Relaxation rate of a kinetically constrained spin chain

In equilibrium the sites of an infinite chain independently hold 0 or 1, with probabilities 2/3 and 1/3. Site i is redrawn at rate 1 in the surroundings 0·11, 1·01, 1·11 and at rate 2 in the surroundings 0·00, 1·00 (the dot is site i), and is frozen otherwise. Bound the generator's gap Δ.

All bounds are rounded outwards (lower ones down, upper ones up). The percentage width comes from the printed bounds, as does the percentage after “at least”, which is rounded down.

Minus the generator is H = Σhᵢ, where hᵢ = g(1 − average over site i), and the rate g depends on the context, which is written with a dot for that site. A site with 11 on its right is always mobile, so that string can spread to free any site, and only constants are invariant.

On 2 free sites (in parentheses) between fixed ones, the nonzero blocks of H are
0(00,01,10,11)00 (and 1 more with this spectrum): [[4,−2,−2,0], [−4,4,0,0], [−4,0,6,−2], [0,0,−4,4]]/3, characteristic polynomial x(x − 2)(3x² − 12x + 8), eigenvalues 0, (6 − 2√3)/3, 2, (6 + 2√3)/3
0(00,10,11)01 (and 1 more with this spectrum): [[2,−2,0], [−4,5,−1], [0,−2,2]]/3, eigenvalues 0, 2/3, 7/3
0(00,01,10,11)11: [[1,−1,0,0], [−2,3,0,−1], [0,0,1,−1], [0,−2,−2,4]]/3, characteristic polynomial x(x − 1)(3x² − 6x + 1), eigenvalues 0, (3 − √6)/3, 1, (3 + √6)/3
0(01,11)10 (and 2 more with this spectrum): [[1,−1], [−2,2]]/3, eigenvalues 0, 1
1(00,01,10,11)11: [[2,−1,−1,0], [−2,3,0,−1], [−2,0,3,−1], [0,−2,−2,4]]/3, eigenvalues 0, 1 (×2), 2

On 3 free sites, the slowest blocks of H are
0(000,001,010,011,100,101,110,111)11: [[3,−1,0,0,−2,0,0,0], [−2,3,0,−1,0,0,0,0], [0,0,1,−1,0,0,0,0], [0,−2,−2,5,0,0,0,−1], [−4,0,0,0,6,−1,−1,0], [0,0,0,0,−2,3,0,−1], [0,0,0,0,−2,0,3,−1], [0,0,0,−2,0,−2,−2,6]]/3, characteristic polynomial x(x − 1)²(27x⁵ − 216x⁴ + 618x³ − 746x² + 339x − 42), eigenvalues 0, 0.195, 0.607, 1 (×2), 1.85, …
0(001,011,101,111)10: [[1,−1,0,0], [−2,3,0,−1], [0,0,1,−1], [0,−2,−2,4]]/3, characteristic polynomial x(x − 1)(3x² − 6x + 1), eigenvalues 0, (3 − √6)/3, 1, (3 + √6)/3
1(000,001,010,011,100,101,110,111)11: [[3,−1,0,0,−2,0,0,0], [−2,4,0,−1,0,−1,0,0], [0,0,1,−1,0,0,0,0], [0,−2,−2,5,0,0,0,−1], [−4,0,0,0,6,−1,−1,0], [0,−2,0,0,−2,5,0,−1], [0,0,0,0,−2,0,3,−1], [0,0,0,−2,0,−2,−2,6]]/3, characteristic polynomial x(x − 1)(81x⁶ − 810x⁵ + 3150x⁴ − 5982x³ + 5657x² − 2360x + 288), eigenvalues 0, 0.199, 0.777, 1, 1.63, …

Upper bounds. A test function Σₓe^(ikx)uₓ gives Δ ≤ f/S, its Dirichlet form over its variance, per site. Below, [w] is 1 where the string w occurs and 0 elsewhere. For u = [010101] at k = π, f sums probability × rate × |change|² over one direction of each move that contributes: 01010(1→0)00 32/6561 × 4/3 × 1; 01010(1→0)11 8/6561 × 2/3 × 1; 0101(1→0)11 4/2187 × 2/3 × 1. S is the Fourier sum of the covariances at all distances, and both come from unrounded values. The best few distinct bounds from each length of string, with k the best multiple of π/2 or π/3 for each u:
u | mean | covariance at distance 0, 1, … | k | S | f | Δ ≤
[0] | 2/3 | 2/9 | 0 | 2/9 | 58/243 | 29/27
[01] | 2/9 | 14/81, −4/81 | π | 22/81 | 50/243 | 25/33
[11] | 1/9 | 8/81, 2/81 | 0 | 4/27 | 32/243 | 8/9
[001] | 4/27 | 92/729, −16/729, −16/729 | π/2 | 124/729 | 32/243 | 24/31
[101] | 2/27 | 50/729, −4/729, 8/729 | π | 74/729 | 2/27 | 27/37
[0101] | 4/81 | 308/6561, −16/6561, 56/6561, −16/6561 | π | 484/6561 | 28/729 | 63/121
[10101] | 4/243 | 956/59049, −16/59049, 200/59049, −16/59049, … | π | 1484/59049 | 4/243 | 243/371
[010101] | 8/729 | 0.0109, −64/531441, 0.00232, −64/531441, … | π | 0.01706 | 56/6561 | 0.501
Optimizing u on 2, 3, 7, 9 sites (2, 4, 64, 256 parameters, 0.3 s) gives Δ ≤ 0.757, 0.619, 0.360, 0.327 at k = π.

Lower bounds. Let εₘ be the least nonzero level of m consecutive terms with the worst fixed boundary. Terms more than 2 apart commute, so their products are ≥ 0, and ‖h‖ ≤ 2. Squaring the block and adding its translates, as Knabe did, then gives Δ ≥ (mεₘ − 2² × 2)/(m − 2), which no length below makes positive. More flexibly, a semidefinite program makes Σᵢⱼhᵢhⱼ/(m − |i − j|) − γΣhᵢ/m + Y⊗1 − 1⊗Y ≥ 0 on the block, where Y acts on the excited states of m − 1 terms, within each class of strings that they connect. Over all translates Y cancels and only distant products are missing, so H² ≥ γH and Δ ≥ γ.
m | largest matrix | εₘ ≥ | that boundary | unknowns in Y | γ | seconds
3 | 8 | 0.1835 | 0…10 | 33 | fails (≈ −0.37) | 0.02
4 | 16 | 0.1650 | 0…11 | 161 | fails (≈ −0.017) | 0.04
5 | 32 | 0.1642 | 0…11 | 705 | 0.186 | 0.2
6 | 64 | 0.1587 | 0…11 | 2945 | 0.217 | 6
7 | 128 | 0.1581 | 0…11 | – | not run | 0.06
8 | 256 | 0.1565 | 0…11 | – | not run | 0.2

What mattered at m = 5. Each version of that inequality is limited by a worst block state (uncertified), whose products at distance 0, 1, … add up to about the best γ, in units of its energy. With Y = 0 it has 28, 7, 43, 2, 20% of its energy on successive terms, whereas Y forces equal shares.
version | % of its energy in the leading contexts | products by distance | γ
Y = 0 | 0·00: 84, 0·11: 10, 1·11: 4, 1·00: 2, the rest: <1 | 1.861, −0.190, −2.054, 0.090, 0.045 | none
no products beyond distance 2 | 0·00: 70, 0·11: 16, 1·11: 10, 1·00: 3, the rest: 1 | 1.731, −0.247, −1.664 | none
full | 0·00: 70, 0·11: 15, 1·11: 13, 1·00: 1, the rest: 1 | 1.717, −0.221, −1.438, 0.071, 0.058 | 0.186

So 0.217 ≤ Δ ≤ 0.327, a width of 34% of the upper bound. The level ε₈ ≤ 0.1566, with 1, <1, 3, 1, 8, 12, 32, 43% of its energy on successive terms, lies at least 27% below Δ: the ends put it inside the bulk gap.